A wire with five sharp bends

A hard-walled strip of width 1 has mitred corners. Its centre line comes from infinity, turns 90° left at A, runs 1, turns 45° left at B, runs 1, turns 45° right at C, runs 2.5, turns 120° right at D, runs 2, turns 60° left at E, and goes on for ever. Bound the eigenvalues λₙ of −∇² below the continuum's edge π².

Bounds are rounded outwards (lower ones down, upper ones up). Gaps and binding energies come from the printed numbers.

A 60° sector of radius 2 fits into the outer corner at D, out to the inner corner. The first zero of J₃ is below 6.381, so λ₁ ≤ (6.381/2)² ≤ 10.18, too high to show binding.

Let the two leads start 1/4 beyond the first and last inner corners. Cut each lead off. A hard wall at the cut raises the levels. A Robin wall with the coefficient κ = √(t − ε), where t is that lead's threshold, can only lower any level that lies below the energy ε. With ε at the edge, finite elements (Lehmann–Goerisch from below, Ritz from above) bracket the count:

lead kept, in widths | Robin levels ≥ | hard levels ≤ | count | time
0 | 7.872, 8.613, 9.919 | 7.920, 9.717, 11.16 | 2 | 0.3 s
1/2 | 7.890, 8.866, 9.905 | 7.904, 9.279, 10.70 | 2 | 0.3 s
3/2 | 7.896, 9.002, 9.891 | 7.899, 9.067, 10.28 | 2 | 0.4 s

Putting ε at each level gives the lower bounds below, and trial tails that decay at the rate κ give the upper ones. Binding is the edge minus the upper bound.

n | κ | lower | upper | binding/edge | gap/binding
1 | 1.403 | 7.89713 | 7.89805 | 20.0% | 0.047%
2 | 0.9141 | 9.0321 | 9.0335 | 8.47% | 0.17%

So exactly two levels lie below the edge. By the same method, a lone bend has its lowest level in [9.8208, 9.8210] at 45°, [9.7195, 9.7199] at 60°, [9.1690, 9.1702] at 90° and [7.9131, 7.9186] at 120°. So by the upper bounds λ₁ binds 1.01 times as strongly as the sharpest bend alone. The table gives the trial probabilities (uncertified).

n | AB | BC | CD | DE | both ends
1 | <0.1% | 0.2% | 48.9% | 49.8% | 1.1%
2 | 39.2% | 14.2% | 3.0% | 0.3% | 43.3%